Exactly solvable pieces for the spin-3/2 Heisenberg model on the stacked Shastry–Sutherland lattice, J = (1/2, 1, 3/4)

Spins 3/2 sit on the infinite stacked Shastry–Sutherland lattice (identical layers directly above each other). Its 3D cell has four sites (A1 to A4), and A3(0,−1,0) is A3 shifted by (0,−1,0) cells. Each cell's 14 bonds form three symmetry classes:
class 1, J₁ = 1/2: A1–A3, A1–A3(0,−1,0), A1–A4, A1–A4(1,0,0), A2–A3, A2–A3(−1,0,0), A2–A4, A2–A4(0,1,0) (in a layer, making sheets)
class 2, J₂ = 1: A1–A2, A3–A4(1,1,0) (in a layer, making dimers)
class 3, J₃ = 3/4: A1–A1(0,0,1), A2–A2(0,0,1), A3–A3(0,0,1), A4–A4(0,0,1) (between layers, making chains)
H = Σ J Sᵢ·Sⱼ counts each bond once, with ħ = 1. Bound the ground-state energy per site, e.

Decimal bounds are rounded outwards (lower ones down, upper ones up). Gaps and percentages come from the printed numbers.

Let cₖ be the mean of ⟨S·S⟩ over class k. The classes have 2, 1/2 and 1 bonds per site, so e = c₁ + (1/2)c₂ + (3/4)c₃. An operator inequality on a small piece, averaged over its symmetry copies, constrains c₁, c₂ and c₃ in any state. Minimizing e under such constraints gives a lower bound. A piece's sites are numbered as listed, and a sum of spins shares its letter with its quantum number.

Single bonds allow −15/4 ≤ c₁, c₂, c₃ ≤ 9/4, so e ≥ −135/16, with the optimum c = (−15/4, −15/4, −15/4).

Stars.
(a) On the four-arm star {A1, A2, A3, A1(0,0,1), A1(0,0,−1)}, K = S₂+S₃+S₄+S₅ and T = S₁+K give S₁·K = (1/2)T(T+1) − (1/2)K(K+1) − 15/8, with minimum −21/2 at (K, T) = (6, 9/2) (next −9 at (5, 7/2), then −15/2 at (4, 5/2)). Its bonds 1–3 (class 1), 1–2 (class 2) and 1–4, 1–5 (class 3) give c₁ + c₂ + 2c₃ ≥ −21/2, which the last optimum's −15 violates.
(b) On the five-arm star {A1, A2, A3, A4, A3(0,−1,0), A4(1,0,0)}, K = S₂+…+S₆ and T = S₁+K give S₁·K = (1/2)T(T+1) − (1/2)K(K+1) − 15/8, with minimum −51/4 at (K, T) = (15/2, 6) (next −45/4 at (13/2, 5), then −39/4 at (11/2, 4)). Its bonds 1–3, 1–4, 1–5, 1–6 (class 1) and 1–2 (class 2) give 4c₁ + c₂ ≥ −51/4, which the last optimum's −75/4 violates.
(c) On the seven-arm star {A1, A2, A3, A4, A1(0,0,1), A1(0,0,−1), A3(0,−1,0), A4(1,0,0)}, K = S₂+…+S₈ and T = S₁+K give S₁·K = (1/2)T(T+1) − (1/2)K(K+1) − 15/8, with minimum −69/4 at (K, T) = (21/2, 9) (next −63/4 at (19/2, 8), then −57/4 at (17/2, 7)). Its bonds 1–3, 1–4, 1–7, 1–8 (class 1), 1–2 (class 2) and 1–5, 1–6 (class 3) give 4c₁ + c₂ + 2c₃ ≥ −69/4, which the last optimum's −105/4 violates.
By (a), (b) and (c), e = (1/3)(c₁ + c₂ + 2c₃) + (1/8)(4c₁ + c₂) + (1/24)(4c₁ + c₂ + 2c₃) ≥ −7/2 − 51/32 − 23/32 = −93/16, now at c = (−9/4, −15/4, −9/4).

Simplices.
(d) On the triangle {A1, A2, A4}, T = S₁+S₂+S₃ gives S₁·S₂ + S₁·S₃ + S₂·S₃ = (1/2)T(T+1) − 45/8, with minimum −21/4 at T = 1/2 (next −15/4 at 3/2, then −5/4 at 5/2). Its bonds 1–3, 2–3 (class 1) and 1–2 (class 2) give 2c₁ + c₂ ≥ −21/4, which the last optimum's −33/4 violates.
The new optimum also rests on a piece of an earlier kind.
(e) On the two-arm star {A1, A1(0,0,1), A1(0,0,−1)}, K = S₂+S₃ and T = S₁+K give S₁·K = (1/2)T(T+1) − (1/2)K(K+1) − 15/8, with minimum −6 at (K, T) = (3, 3/2) (next −9/2 at (2, 1/2), then −7/2 at (3, 5/2)). Its two bonds of class 3 give 2c₃ ≥ −6, which the last optimum's −9/2 satisfies.
By (e) and (d), e = (3/8)(2c₃) + (1/2)(2c₁ + c₂) ≥ −9/4 − 21/8 = −39/8, now at c = (−9/4, −3/4, −3).

Complete multipartite pieces gain nothing, as c = (−9/4, −3/4, −3) still satisfies all 3 inequalities kept for these pieces, which aren't listed here.

Pieces with weighted inner bonds.
(f) On the braced square {A3, A4, A1, A2}, K = S₁+S₂, L = S₃+S₄ and T = K+L give K·L + 2S₃·S₄ = (1/2)T(T+1) + (1/2)L(L+1) − (1/2)K(K+1) − 15/2, with minimum −19/2 at (K, L, T) = (3, 1, 2) and (3, 2, 1) (next −17/2 at (2, 1, 1)). Its bonds 1–3, 1–4, 2–3, 2–4 (class 1) and 3–4 (class 2), counted with their weights, give 4c₁ + 2c₂ ≥ −19/2, which the last optimum's −21/2 violates.
(g) On the 5-site piece {A1, A1(0,0,1), A1(0,0,−1), A2, A3}, K = S₄+S₅, L = S₂+S₃+K and T = S₁+L give 4S₁·L + 3S₄·S₅ = 2T(T+1) − 2L(L+1) + (3/2)K(K+1) − 75/4, with minimum −153/4 at (K, L, T) = (1, 4, 5/2) and (2, 5, 7/2) (next −141/4 at (0, 3, 3/2) and (3, 6, 9/2)). Its bonds 1–5, 4–5 (class 1), 1–4 (class 2) and 1–2, 1–3 (class 3), counted with their weights, give 7c₁ + 4c₂ + 8c₃ ≥ −153/4, which the last optimum's −171/4 violates.
(h) On the 8-site piece {A1, A1(0,0,1), A1(0,0,−1), A3(0,−1,0), A4(1,0,0), A2, A3, A4}, K = S₄+S₅, L = S₇+S₈, M = S₆+L, N = S₂+S₃+K+M and T = S₁+N give 12S₁·N + 4S₆·L + 9S₄·S₅ = 6T(T+1) − 6N(N+1) + 2M(M+1) − 2L(L+1) + (9/2)K(K+1) − 255/4, with minimum −711/4 at (K, L, M, N, T) = (1, 3, 7/2, 15/2, 6), (1, 3, 9/2, 17/2, 7), (2, 3, 7/2, 17/2, 7) and (2, 3, 9/2, 19/2, 8) (next −695/4 at (1, 3, 5/2, 13/2, 5) and (2, 3, 5/2, 15/2, 6)). Its bonds 1–4, 1–5, 1–7, 1–8, 6–7, 6–8 (class 1), 1–6, 4–5 (class 2) and 1–2, 1–3 (class 3), counted with their weights, give 56c₁ + 21c₂ + 24c₃ ≥ −711/4, which the last optimum's −855/4 violates.
By (f), (g) and (h), e = (41/1088)(4c₁ + 2c₂) + (21/272)(7c₁ + 4c₂ + 8c₃) + (3/544)(56c₁ + 21c₂ + 24c₃) ≥ −779/2176 − 189/64 − 2133/2176 = −4669/1088, now at c = (−81/68, −161/68, −695/272).

Trial states give upper bounds.
Point the spins in a plane, with A1 at 0°, A2 at 120°, A3 at 240°, A4 at 240°, and turn them by 0°, 120° and 180° per cell along the three axes. Then c₁ = (9/4)cos 120°, c₂ = (9/4)cos 120° and c₃ = (9/4)cos 180°, so e ≤ −27/8 = −3.375.
Put A3 and A4 down and A1 and A2 up, reversing with each step along the third axis. Then 8 of 8, 0 of 2 and 4 of 4 bonds are antiparallel, so c = (−9/4, 9/4, −9/4) and e ≤ −45/16 = −2.8125.
On each antiparallel bond, with i up and j down, now apply exp(−2iθ SˣᵢSʸⱼ), and write s = sin θ, u = cos θ. These gates commute, and a partner of spin S shortens a site's mean spin by u^(2S). Summing 2S over a site's partners gives m = 18. With g = uᵐ⁻¹, a gated bond's ⟨S·S⟩ is multiplied by gᵢgⱼ + s(gᵢ + gⱼ), and any other's by u^(2S) for each partner that its ends don't share:
  c₁ = −(9/4)u³⁴ − (9/2)su¹⁷
  c₂ = (9/4)u²⁴
  c₃ = −(9/4)u³⁴ − (9/2)su¹⁷
At s = 0.07, c ≈ (−2.37186, 2.12121, −2.37186) and e ≤ −3.0901.

Each row keeps the pieces above it, except in the last column. Gaps run from the exact fractions above to the −27/8 of the coplanar state, relative to its magnitude.
pieces added | inequalities kept for these pieces (the strongest for each left side) | e ≥ | gap | e ≥ from these and single bonds
single bonds | 6 | −8.4375 | 150% | −8.4375
stars | 16 | −5.8125 | 72% | −5.8125
simplices | 1 | −4.8750 | 44% | −5.4375
complete multipartite pieces | 3 | −4.8750 | 44% | −6.7500
pieces with weighted inner bonds | 191 | −4.2914 | 27% | −4.2914
The last column also rests on:
  4c₁ ≥ −12, from equal weights on the square {A1, A2, A3, A4} (opposite corners first)
  2c₂ + 2c₃ ≥ −12, from equal weights on the square {A1, A2(0,0,1), A2, A1(0,0,1)} (opposite corners first)
  2c₁ + 2c₃ ≥ −12, from equal weights on the square {A1, A3(0,0,1), A3, A1(0,0,1)} (opposite corners first)
  for simplices, e = (3/4)c₃ + (1/2)(2c₁ + c₂) ≥ −45/16 − 21/8 = −87/16
  for complete multipartite pieces, e = (3/16)(4c₁) + (1/4)(2c₂ + 2c₃) + (1/8)(2c₁ + 2c₃) ≥ −9/4 − 3 − 3/2 = −27/4
Of the inequalities kept in all rows together, 200 aren't printed above, as no bound in the table needs them.

So −4.2914 ≤ e ≤ −3.3750. The coplanar state, with c = (−9/8, −9/8, −9/4), leaves slack 11/4 in (f), 63/8 in (g) and 297/8 in (h). Multiplied by 41/1088, 21/272 and 3/544, that is 11%, 66% and 22% of the gap of 997/1088 (99% in all, owing to rounding). With e ≤ −27/8, single bonds and the lettered inequalities force −3.375 ≤ c₁ ≤ 0.750; −3.000 ≤ c₃ ≤ −1.333.

Varying J₃ alone also uses:
  8c₁ + 3c₂ + 8c₃ ≥ −153/4, from weights 4 (1–2, 1–3, 1–4, 1–5) and 3 (4–5) on the 5-site piece {A1, A1(0,0,1), A1(0,0,−1), A3(0,−1,0), A4(1,0,0)}
  68c₁ + 21c₂ + 28c₃ ≥ −819/4, from weights 14 (1–2, 1–3, 1–4, 1–5, 1–6, 1–7, 1–8), 7 (4–5) and 6 (6–7, 6–8) on the 8-site piece {A1, A1(0,0,1), A1(0,0,−1), A3(0,−1,0), A4(1,0,0), A2, A3, A4}
The bound is then a broken line:
J₃ | optimal c | e ≥
0 to 68/77 | (−81/68, −161/68, −695/272) | −19/8 − (695/272)J₃
68/77 to 118/125 | (−1575/1172, −2079/1172, −1593/586) | −5229/2344 − (1593/586)J₃
118/125 to 12/11 | (−567/404, −567/404, −288/101) | −1701/808 − (288/101)J₃
12/11 to 2 | (−57/44, −57/44, −3) | −171/88 − 3J₃